Grand potential of free fermions on a three-dimensional net with coordination 5, 6 and 7 at T = 1

The infinite net has sites A, B and C in each cell (r₁,r₂,r₃). The bonds are A–A(0,1,0), A–A(0,0,1), A–B, A–C, A–C(0,−1,−1), B–B(0,1,0), B–B(0,0,1), B–C(−1,0,0), C–C(0,0,1) and their translates, where a bare letter means cell 0. Spinless fermions hop with the one-particle matrix h, whose elements are −1 on every bond, with site energies 2 measured from the chemical potential. With Boltzmann's constant 1, bound W = 1 − T ln 2 − Ω, where Ω is the grand potential per site.

Bounds are rounded outwards (lower ones down, upper ones up), and the gaps between them come from the printed numbers.

Over h's eigenvalues ε, Ω = ⟨ε⟩/2 − T⟨ln 2cosh(ε/2T)⟩. So W is the mean of g(x) = ln cosh((1/2)√x) over the spectrum of x = h². As a sum of T ln(1 + x/ν²) over Matsubara frequencies ν, g has derivatives of alternating sign. The absolute entries of h map the site weights (3, 2, 2) to (24, 17, 16), at most 17/2 times as much, so x ≤ 289/4.

Summing the squares in a row of hᵏ gives the diagonal of h²ᵏ.
At A, h²: 2² + 7×1² = 11; h⁴: 11² + 7×4² + 4×3² + 8×2² + 9×1² = 310; h⁶: 50² + 2×32² + 2×31² + 3×28² + 4×18² + 8×12² + 2×7² + 15×6² + 4×5² + 4×4² + 14×3² + 4×2² + 10×1² = 12224.
At B, h²: 2² + 6×1² = 10; h⁴: 10² + 6×4² + 10×2² + 10×1² = 246; h⁶: 44² + 28² + 2×27² + 2×26² + 24² + 10×12² + 2×7² + 12×6² + 4×5² + 2×4² + 20×3² + 4×2² + 10×1² = 8414.
At C, h²: 2² + 5×1² = 9; h⁴: 9² + 5×4² + 2×3² + 4×2² + 11×1² = 206; h⁶: 38² + 2×28² + 2×25² + 24² + 2×18² + 4×12² + 15×6² + 2×5² + 6×4² + 12×3² + 4×2² + 12×1² = 6884.

For k = 0, 1, …, the moments mₖ = ⟨xᵏ⟩ begin 1, 10, 254, 9174, 394902, 56375780/3, 952106002, 150929707168/3. The means of (289/4 − x)xᵏ begin 249/4, 937/2, 18355/2, 535839/2, 58438457/6, 1216832099/3.

A Gauss, Radau or Lobatto rule replaces the spectrum by a few weighted nodes with the same moments up to order K, fixing none, one or both ends of x's range as nodes. The others are the roots of a polynomial that is orthogonal under the weight which vanishes at those ends. The rule integrates a Hermite interpolant of g, whose remainder has one sign, so rules with a node at 0 give lower bounds and the others upper bounds.
K = 1: Lobatto gives (249/289) g(0) + (40/289) g(289/4), so W ≥ 0.492.
   Gauss gives g(10), so W ≤ 0.930.
K = 2: Radau gives (77/127) g(0) + (50/127) g(127/5), so W ≥ 0.721.
   Radau gives 0.9618 g(1874/249) + 0.03822 g(289/4) ≈ 0.713 + 0.136, so W ≤ 0.849.
K = 3: Lobatto gives 0.5306 g(0) + 0.45416 g(19.589) + 0.01527 g(289/4) ≈ 0 + 0.6956 + 0.0543, so W ≥ 0.749.
   Gauss, from the roots of 77x² − 3317x + 13612, gives 0.8405 g(4.594) + 0.15953 g(38.484) ≈ 0.411 + 0.385, so W ≤ 0.796.
K = 4: Radau, from the roots of 3403x² − 202353x + 2017854, gives 0.4255 g(0) + 0.49473 g(12.673) + 0.079726 g(46.790) ≈ 0 + 0.552 + 0.217, so W ≥ 0.769.
   Radau, from the roots of x² − 35.185x + 117.38, gives 0.7842 g(3.732) + 0.2088 g(31.45) + 0.006985 g(289/4) ≈ 0.320 + 0.442 + 0.025, so W ≤ 0.787.

Gaps are relative to the last row's midpoint, W ≈ 0.777, and some odd K are skipped.
K | W ≥ | W ≤ | gap/W
5 | 0.7727 | 0.7798 | 0.91%
6 | 0.7756 | 0.7785 | 0.37%
7 | 0.7762 | 0.7774 | 0.15%
8 | 0.77665 | 0.77716 | 0.066%
10 | 0.776835 | 0.776927 | 0.012%
12 | 0.776867 | 0.776885 | 0.0023%
14 | 0.7768739 | 0.7768773 | 0.00044%
These rules and 14 exact moments took 0.4 s. The high-temperature series begins 5/4 − 127/96 + 1529/480 − 372963/35840 ≈ −7.294, with growing terms. Over a range of T, K = 8 gives:
T | W ≥ | W ≤
4 | 0.294426 | 0.294427
2 | 0.516580 | 0.516582
1 | 0.77665 | 0.77716
1/2 | 0.989 | 1.000
1/4 | 1.115 | 1.152

The derivatives of ½√x tanh(√x/2T) and of √x alternate too. At K = 14, the first gives the energy −0.137738 ≤ ⟨H − μN⟩ ≤ −0.137699 per site, hence for the entropy s = (⟨H − μN⟩ − Ω)/T, 0.332283 ≤ s ≤ 0.332326. The second gives −0.308 ≤ Ω ≤ −0.274 at T = 0.